Rydberg blockade on a 19-site patch of the kagome lattice, at detuning Δ = −1

19 atoms sit on a triangular grid of spacing 1 (dots are empty):
 .   1   2   3   4   .
   5   .   6   .   7
 8   9  10  11  12  13
   .  14   .  15   .
 .  16  17  18  19   .
A radius of 2.3 blockades 82 pairs. No such pair may be doubly excited. In units of half the Rabi frequency, H = −Σ σˣᵢ − Δk on the allowed configurations, where k counts excited atoms and Δ = −1. Bound the lowest energy E₀.

Bounds, including those on Hψ/ψ, ⟨k⟩ and the cliques' levels, are rounded outwards (lower ones down, upper ones up). Widths come from the printed bounds.

Keeping the blockade only inside the cliques {1,2,5,6,9,10}, {3,4,7,11,12}, {8,14,16}, {13}, {15,17,18,19} enlarges the space, which can only lower the energy. Each clique is then a superatom whose drive grows as √size, with lowest level −(−1 + √(1 + 4×6))/2 = −2, −(−1 + √(1 + 4×5))/2 > −1.792, −(−1 + √(1 + 4×4))/2 > −1.562, −(−1 + √(1 + 4×3))/2 > −1.303 and −(−1 + √(1 + 4×1))/2 > −0.619, so E₀ ≥ −2 − 1.792 − 1.562 − 1.303 − 0.619 = −7.276.

Off-diagonal elements are ≤ 0, so E₀ ≥ min Hψ/ψ for any ψ > 0 (Barta). The N(k) configurations with k excitations leave at most F(k) atoms free to be excited. Take ψ = 0.37ᵏ. Then Hψ/ψ (last column) is lowest for an excited set that leaves the most free:
k | N | such a set | its free atoms | F | −k/0.37 + k − 0.37F ≥
0 | 1 | {} | {1…19} | 19 | −7.03
1 | 19 | {8} | {2,3,4,6,7,11,12,13,15,17,18,19} | 12 | −6.15
2 | 89 | {5,16} | {3,4,7,11,12,13,15,19} | 8 | −6.37
3 | 114 | {2,7,8} | {17,18,19} | 3 | −6.22
4 | 26 | {1,4,14,19} | {} | 0 | −6.82
So this ψ gives E₀ ≥ −7.03. From above, ψ = 0.3ᵏ weights the rows by N×0.09ᵏ ≈ 1, 1.71, 0.721, 0.0831, 0.00171. The unrounded weights give ⟨k⟩ ≥ 0.969, so E₀ ≤ −(−1 + 2/0.3)⟨k⟩ ≤ −5.49.

Now let ψ be any function of k. Barta gives E₀ ≥ −6.38 if every ratio r(k) = ψ(k+1)/ψ(k) has F(k)r(k) ≤ 6.38 + k − k/r(k−1). Rounding each down:
  r(0) = 6.38/19 → 0.3357
  r(1) = (6.38 + 1 − 1/0.3357)/12 → 0.3667
  r(2) = (6.38 + 2 − 2/0.3667)/8 → 0.3657
  r(3) = (6.38 + 3 − 3/0.3657)/3 → 0.3921
and finally 6.38 + 4 − 4/0.3921 ≈ 0.18 ≥ 0. This is a tridiagonal eigenproblem with squared off-diagonals (k+1)F(k) = 19, 24, 24, 12. Rayleigh's upper bound replaces F(k) by its mean (k+1)N(k+1)/N(k), giving 19, 2²×89/19 ≈ 18.7, 3²×114/89 ≈ 11.5, 4²×26/114 ≈ 3.65.

Or each excited atom brings its own factor:
atoms | neighbours | factor | true occupation ≈
8, 13 | 8: {1,5,9,10,14,16} | 0.43 | 0.08
16, 19 | 16: {8,9,10,14,17,18} | 0.41 | 0.09
1, 4 | 1: {2,3,5,6,8,9,10} | 0.37 | 0.07
5, 7 | 5: {1,2,6,8,9,10,14} | 0.37 | 0.07
2, 3 | 2: {1,3,4,5,6,9,10,11} | 0.37 | 0.07
17, 18 | 17: {9,10,11,14,15,16,18,19} | 0.38 | 0.06
9, 12 | 9: {1,2,5,6,8,10,11,14,16,17} | 0.33 | 0.04
14, 15 | 14: {5,6,8,9,10,11,15,16,17,18} | 0.35 | 0.04
6 | 6: {1…5,7,9,10,11,12,14,15} | 0.29 | 0.03
10, 11 | 10: {1,2,3,5,6,8,9,11,12,14…18} | 0.22 | 0.02
Of the 249 configurations, none is worse than the first of these three:
  none excited, all free: −6×0.37 − 0.29 − 2×0.43 − 2×0.33 − 2×0.22 − 2×0.35 − 2×0.41 − 2×0.38 ≥ −6.750
  {6,8,13,17} excited, none free: 4 − 1/0.29 − 2/0.43 − 1/0.38 ≥ −6.732
  {3,5,15,16} excited, none free: 4 − 2/0.37 − 1/0.35 − 1/0.41 ≥ −6.702
So E₀ ≥ −6.750, against −7.03 with one factor.

Barta's and Rayleigh's bounds, each optimized separately, with parameters counted after symmetry and widths relative to the 5.6017 that driving provably gains:
  ψ(k), from the two tridiagonal eigenvalues (4 parameters): [−6.3771, −5.5164], 15%
  a factor per excited atom (10 parameters): [−6.7299, −5.5855], 20%
  × a function of k (13 parameters): [−5.8554, −5.5934], 4.7%
  × a factor per free atom (23 parameters): [−5.6472, −5.6014], 0.82%
  × pair factors at distance 2 in the blockade graph (58 parameters, 0.1 s): [−5.6135, −5.6016], 0.21%
  eigenvector (all 249 configurations): [−5.6018, −5.6017]

Elsewhere ψ(k) gives [−3.63, −3.38] at Δ = −4, [−7.99, −6.70] at Δ = 0, [−12.62, −10.52] at Δ = 2 and [−80.60, −80.18] at Δ = 20. For large Δ the ends approach −4Δ − 12/Δ and −4Δ − 3.65/Δ.